He⁺ in a hard sphere with a tetrahedral field and a magnetic field

In atomic units and without spin, H = ½(p + A)² − 2/r + 20(x²z − y²z), with A = 5(−y, x, 0), in the continuum ball r < 1, with ψ = 0 at its wall. Enclose E, the lowest level with L_z ≡ 0 mod 2. Levels are counted within that sector.

Bounds are rounded outwards (lower ones and floors down, upper ones up). Gaps come from the printed numbers.

Split off U = 20(x²z − y²z) + 12.5(x² + y²), which is at least −7.7 in the ball. The rest, including 5L_z, separates, and local energies bound its first levels:
level | orbital (m) | at least | with U = −7.7
1 | 1s | −0.51 | −8.21
2 | 3d (−2) | 3.31 | −4.39
3 | 2p (0) | 6.30 | −1.40
4 | 5g (−4) | 10.58 | 2.88
5 | 4f (−2) | 11.36 | 3.66
6 | 3d (0) | 13.31 | 5.61
7 | 2s | 13.31 | 5.61
8 | 5g (−2) | 20.58 | 12.88

Try f = (1 − r)Y(0, 0), where Y(ℓ, m) are normalized spherical harmonics with Condon–Shortley signs.
  (x²z − y²z)Y(0, 0) = r³[(√210/105)Y(3, 2) + (√210/105)Y(3, −2)], and ⟨r³⟩ = 5/28.
  (x² + y²)Y(0, 0) = r²[(2/3)Y(0, 0) − (2√5/15)Y(2, 0)], and ⟨r²⟩ = 2/7.
With ⟨½p²⟩ = 5 and ⟨1/r⟩ = 5/2, E ≤ 5 − 5 + 50/21 ≤ 2.39, and the variance is 23.51. Temple's bound E ≥ ⟨H⟩ − variance/(ρ − ⟨H⟩) needs a floor ρ under level 2 but above ⟨H⟩, and −4.39 is too low.

To raise it, replace U by sU − 7.7(1 − s), so that every level rises with s. A floor ρ for one level then stays valid at larger s. There, each negative root of (H − ρ)v = μ(H − ρ)²v in a basis gives a floor ρ + 1/μ for one of the levels below (Lehmann). With 511 polynomials, and each s chosen beforehand from their Ritz values:
s | floor used | new floors, from level 1 | seconds, given the matrices
0.6 | 12.88 for level 8 | −2.57, 2.82, 4.26, 10.19, 11.01, 11.35, 12.62 | 0.1
0.65 | 12.62 for level 7 | −2.11, 3.41, 4.73, 10.72, 11.51, 11.98 | 0.09
0.7 | 11.51 for level 5 | −1.65, 3.98, 5.21, 11.25 | 0.09
1 | 11.25 for level 4 | 1.11, 7.31, 8.19 | 0.09
With ρ = 7.31 as the floor for level 2, the single function f gives E ≥ 2.381 − 23.51/4.929 ≥ −2.4. Two orthogonal functions, each normalized, do better:
function | row of H | row of H² | coefficient
(1 − r)Y(0, 0) | 2.381, 4.221 | 29.177, 102.432 | 5
(1 − r)(r − 1/2)Y(0, 0) | 4.221, 16.778 | 102.432, 448.737 | −1
That mixture has ⟨H⟩ ≈ 34.093/26 ≈ 1.311, ⟨H²⟩ ≈ 153.842/26 ≈ 5.917 and variance 4.20, so 0.61 ≤ E ≤ 1.32.

Lehmann's lower bound is Temple's for the best mixture. Here it and Ritz's upper bound use polynomials in r, x, y and z that vanish at the wall, and Δ ≈ 6.20 is the distance to level 2.
degree | functions | Lehmann from 7.31 | Ritz | gap/Δ | seconds, given the matrices
1 | 1 | −2.4 | 2.4 | 0.77 | 0.003
2 | 3 | 0.62 | 1.24 | 0.10 | 0.003
3 | 8 | 0.97 | 1.15 | 0.029 | 0.003
4 | 16 | 1.084 | 1.117 | 0.0053 | 0.003
5 | 29 | 1.1092 | 1.1126 | 5.5e-4 | 0.003
7 | 72 | 1.11196 | 1.11217 | 3.4e-5 | 0.005
9 | 145 | 1.1121501 | 1.1121530 | 4.7e-7 | 0.01
The first floor, −4.39, is below E itself.

The best function has ⟨x²z − y²z⟩ ≈ −0.00197 (f has 0) and ⟨x² + y²⟩ ≈ 0.118 (f has 0.190), and its largest weights are 0.9949 on Y(0, 0), 0.0039 on Y(2, 0), 9.8e-4 on Y(3, −2), 1.7e-4 on Y(3, 2) and 5.3e-6 on Y(5, −2) (uncertified).

Scaling the applied fields:
factor | steps in s | level 2's floor before | after | lower | upper
0.1 | 1 | 5.53 | 6.32 | −0.4821 | −0.4820
0.3 | 1 | 3.99 | 6.45 | −0.3399 | −0.3398
0.7 | 2 | 0.91 | 7.04 | 0.3328 | 0.3329
1 | 4 | −4.39 | 7.31 | 1.1121 | 1.1122
1.3 | 9 | −9.70 | 7.21 | 2.0567 | 2.0568